A vacancy with 9 nuclei, in a field

An electron spin 1/2 has H = 200 Sᶻ + Σ A S·I (model values, MHz) with 3 × ¹⁴N (I = 1, A = 40), 3 × ¹¹B (I = 3/2, A = 8) and 3 × ¹¹B (I = 3/2, A = −2). Bound the lowest energy E at M = Sᶻ + Σ Iᶻ = −9/2, −1/2 and 7/2.

Bounds are rounded outwards (lower ones down, upper ones up), and the pieces' minima and the coefficients in Hψ/ψ are rounded down. Gains and percentages come from the printed bounds.

A star of bonds has no sign problem, so by Perron–Frobenius each group's total spin K is maximal in the lowest state, K = (3, 9/2, 9/2). Give each a piece A S·K + βSᶻ − μm, with m = Sᶻ + Kᶻ. These sum to H − μM if Σβ = 200 + 2μ, and then E ≥ μM + the sum of their minima. Their lower Breit–Rabi levels are −A/4 − μm − ½√(A²(K+½)² + 2Aβm + β²), or AK/2 ± β/2 − μm in the stretched states m = ±(K+½). With μ = 0, β = (166, 34, 0) gives E ≥ −151.736 − 37.115 − 4.500 = −193.351 at every M.

Barta's bound is E ≥ min Hψ/ψ for any ψ > 0, with the off-diagonal elements made negative. View a group as 2K qubits with n up, and take ψ = Π zⁿ. To the diagonal energy, flip-flops add −Σ|A|z(2K − n)/2 with the electron up, and −Σ|A|n/(2z) with it down.

M = −9/2. The basis state Sᶻ = −1/2, Kᶻ = (3, −5/2, −9/2) gives E ≤ −(200 + 40×3 − 8×5/2 + 2×9/2)/2 = −154.5. With μ = −5 the minima are:
  A = 40, β = 110, at m = 5/2: −10 + 12.5 − ½√(140² + 22000 + 110²) ≥ −113.367
  A = 8, β = 92, at m = −3: −2 − 15 − ½√(40² − 4416 + 92²) ≥ −54.577
  A = −2, β = −12, at m = −5 (stretched): −4.5 + 6 − 25 ≥ −23.500
So E ≥ −113.367 − 54.577 − 23.500 + 22.5 = −168.944. With z = (1.8, 0.86, 0.1), Hψ/ψ is at least:
  electron up, Σn = 7: −221.36 + 56n₁ + 7.44n₂ − 0.9n₃, least at (0, 0, 7): −227.66
  electron down, Σn = 8: −26.5 − 31.112n₁ − 8.652n₂ − 9n₃, least at (6, 0, 2): −231.172
So E ≥ −231.172 by Barta. Diagonalizing 77 states certifies [−164.317, −164.316], with ⟨Kᶻ⟩ ≈ (2.86, −2.41, −4.50).

M = −1/2. The basis state Sᶻ = −1/2, Kᶻ = (3, 3/2, −9/2) gives E ≤ −(200 + 40×3 + 8×3/2 + 2×9/2)/2 = −170.5. With μ = −3.2 the minima are:
  A = 40, β = 125, at m = 5/2: −10 + 8 − ½√(140² + 25000 + 125²) ≥ −124.704
  A = 8, β = 78.6, at m = 1: −2 + 3.2 − ½√(40² + 1257.6 + 78.6²) ≥ −46.328
  A = −2, β = −10, at m = −5 (stretched): −4.5 + 5 − 16 ≥ −15.500
So E ≥ −124.704 − 46.328 − 15.500 + 1.6 = −184.932. With z = (1.9, 1.7, 1), Hψ/ψ is at least:
  electron up, Σn = 11: −271.7 + 58n₁ + 10.8n₂, least at (0, 2, 9): −250.1
  electron down, Σn = 12: −26.5 − 30.527n₁ − 6.353n₂, least at (6, 6, 0): −247.78
So E ≥ −250.1 by Barta. Diagonalizing 115 states certifies [−179.592, −179.591], with ⟨Kᶻ⟩ ≈ (2.91, 1.56, −4.50).

M = 7/2. The basis state Sᶻ = −1/2, Kᶻ = (3, 9/2, −7/2) gives E ≤ −(200 + 40×3 + 8×9/2 + 2×7/2)/2 = −181.5. With μ = 0.5 the minima are:
  A = 40, β = 161, at m = 5/2: −10 − 1.25 − ½√(140² + 32200 + 161²) ≥ −150.643
  A = 8, β = 31, at m = 4: −2 − 2 − ½√(40² + 1984 + 31²) ≥ −37.709
  A = −2, β = 9, at m = −4: 0.5 + 2 − ½√(10² + 144 + 9²) ≥ −6.514
So E ≥ −150.643 − 37.709 − 6.514 + 1.75 = −193.116. With z = (2.07, 3.59, 19.4), Hψ/ψ is at least:
  electron up, Σn = 15: −525.74 + 61.4n₁ + 18.36n₂ + 18.4n₃, least at (0, 9, 6): −250.1
  electron down, Σn = 16: −26.5 − 29.662n₁ − 5.115n₂ + 0.948n₃, least at (6, 9, 1): −249.559
So E ≥ −250.1 by Barta. Diagonalizing 91 states certifies [−188.7972, −188.7971], with ⟨Kᶻ⟩ ≈ (2.98, 4.50, −3.50).

Each bound's distance from the upper end of E's enclosure, relative to that end's gain below the basis state. The last two bounds optimize a log ψ that is quadratic in the n's:
M | gain | pieces | Barta | quadratic, lower | quadratic, upper
−9/2 | 9.816 | 47% | 681% | −167.14 (29%) | −164.262 (0.55%)
−1/2 | 9.091 | 59% | 776% | −182.26 (29%) | −179.571 (0.22%)
7/2 | 7.2971 | 59% | 840% | −190.46 (23%) | −188.7969 (<0.01%)